Local energies of the spin-(1, ½) Heisenberg dimerized J₁–J₂ chain

Each cell n ∈ ℤ has spins aₙ and bₙ of lengths 1 and ½ (ħ = 1), and

H = Σₙ [aₙ·bₙ + 0.5 bₙ·aₙ₊₁ − 0.25 (aₙ·aₙ₊₁ + bₙ·bₙ₊₁)].

Bound the ground-state energy per cell, e, by Barta's inequality with Jastrow functions.

Bounds are rounded outwards (lower ones down, upper ones and ⟨H⟩ up), but a fraction's decimal after ≈ is rounded to the nearest. Gaps come from the printed bounds.

Turning every aₙ by π about z leaves no positive off-diagonal element. The ground state is then nonnegative, so for any ψ > 0, e is an average of the local energy Hψ/ψ per cell over configurations, and at least its minimum. For spins of length s and z component m, put ψ = φ Π √binomial(2s, s + m). A step from m to m ± 1 then contributes s ∓ m in place of a square root. A pattern lists the sites in the order a₁, b₁, a₂, … and repeats. In patterns, +, 0 and − are m = 1, 0 and −1.

For φ = 1 the local energy is 0.4375 on +↑, −2.5625 on +↓, −1.0625 on 0↑, −0.3125 on +↑0↑, −1.8125 on +↓0↓ and −1.5625 on +↓−↑, and a search of all patterns finds nothing lower than −2.5625.

For φ = Πₙ u^((aᶻₙ)²), lowering aᶻₙ and raising bᶻₙ multiplies φ by u^(−2aᶻₙ + 1); lowering bᶻₙ and raising aᶻₙ₊₁, by u^(2aᶻₙ₊₁ + 1); lowering aᶻₙ and raising aᶻₙ₊₁, by u^(−2aᶻₙ + 2aᶻₙ₊₁ + 2); lowering bᶻₙ and raising bᶻₙ₊₁, by 1 (with the values before the move).

pattern | local energy | at u = 5/3
+↑ | 0.4375 | 0.4375
+↓ | −1.0625 − 1.5u⁻¹ | −1.9625
0↑ | −0.0625 − 0.75u − 0.25u² | −2.0069
+↑+↓ | −0.3125 − 0.75u⁻¹ | −0.7625
+↓0↓ | −0.6875 − 0.75u⁻¹ − 0.375u | −1.7625

Each piece of the local energy depends on at most three consecutive spins, so a configuration is a path through overlapping words, and the lowest is a cycle. The table shows a few, including the lowest from a search of them all, the pattern 0↑, so e ≥ −289/144 ≈ −2.0069.

For φ = Πₙ u^(2 aᶻₙbᶻₙ) v^(2 bᶻₙaᶻₙ₊₁), lowering aᶻₙ and raising bᶻₙ multiplies φ by u^(2aᶻₙ − 1) v^(−2bᶻₙ₋₁ + 2aᶻₙ₊₁); lowering bᶻₙ and raising aᶻₙ₊₁, by u^(−2aᶻₙ + 2bᶻₙ₊₁) v^(−2aᶻₙ₊₁ − 1); lowering aᶻₙ and raising aᶻₙ₊₁, by u^(−2bᶻₙ + 2bᶻₙ₊₁) v^(−2bᶻₙ₋₁ + 2bᶻₙ); lowering bᶻₙ and raising bᶻₙ₊₁, by u^(−2aᶻₙ + 2aᶻₙ₊₁) v^(−2aᶻₙ₊₁ + 2aᶻₙ₊₂).

pattern | local energy | at u = 5/7, v = 5/6
+↑ | 0.4375 | 0.4375
+↓ | −1.0625 − uv³ − 0.5u³v | −1.62771
0↑ | −0.3125 − 0.5u⁻¹v − 0.25uv⁻¹ | −1.1101
+↑+↓ | −0.3125 − 0.75uv | −0.7589
+↑−↓ | 0.5625 − 0.125u⁻⁴v⁴ − 0.5(u⁻³v + u⁻²v²) | −1.4930
+↓−↑ | 0.0625 − uv⁻³ − 0.5u²v⁻² − 0.125u⁴v⁻⁴ | −1.6066
0↑0↓ | −0.0625 − 0.125(u⁻²v² + u²v⁻²) − 0.75u⁻¹v⁻¹ | −1.5845

With words of five spins, the search finds no cycle below the pattern +↓, so e ≥ −1.6278.

A matrix-product state of bond dimension 32 gives e ≤ −1.3980. Each row below optimizes one factor for every product of z components of its type and of even degree. Distances count places in the order above. The factors printed above were simplified, so a row of the same type can do better. A gap is the distance to −1.3980 as a fraction of |e| ≈ 1.3980.

products | factors | e ≥ | gap | some lowest patterns | ⟨H⟩ in ψ | time
one site | 1 | −1.974 | 41% | +↓, 0↑, −↑ | −0.925 | 0.01 s
pairs, distance ≤ 1 | 3 | −1.607 | 15% | +↓, −↑, +↑−↓ | −1.343 | 0.02 s
pairs, distance ≤ 2 | 5 | −1.543 | 10% | +↓, −↑, +↓−↑ | −1.328 | 0.03 s
pairs, distance ≤ 3 | 7 | −1.501 | 7.4% | +↓, −↑, +↑−↓ | −1.364 | 0.1 s
pairs, distance ≤ 4 | 9 | −1.481 | 5.9% | +↓, −↑, 0↑0↓ | −1.364 | 0.7 s
degree ≤ 4, distance ≤ 2 | 9 | −1.512 | 8.2% | +↓, −↑, +↑−↓ | −1.347 | 0.07 s
degree ≤ 4, distance ≤ 3 | 19 | −1.464 | 4.7% | +↓, −↑, +↓0↑0↓ | −1.380 | 0.4 s

So local energies and that state give −1.464 ≤ e ≤ −1.3980. The lower bound comes from the optimized factors of the row “degree ≤ 4, distance ≤ 3”, by a separate certificate that is not printed. For comparison, locally translation-invariant density matrices on nine spins give e ≥ −1.4004 (2 s), a gap of 0.0024, which is 28 times narrower than the 0.0660 of local energies. Altogether, with those density matrices, −1.4004 ≤ e ≤ −1.3980.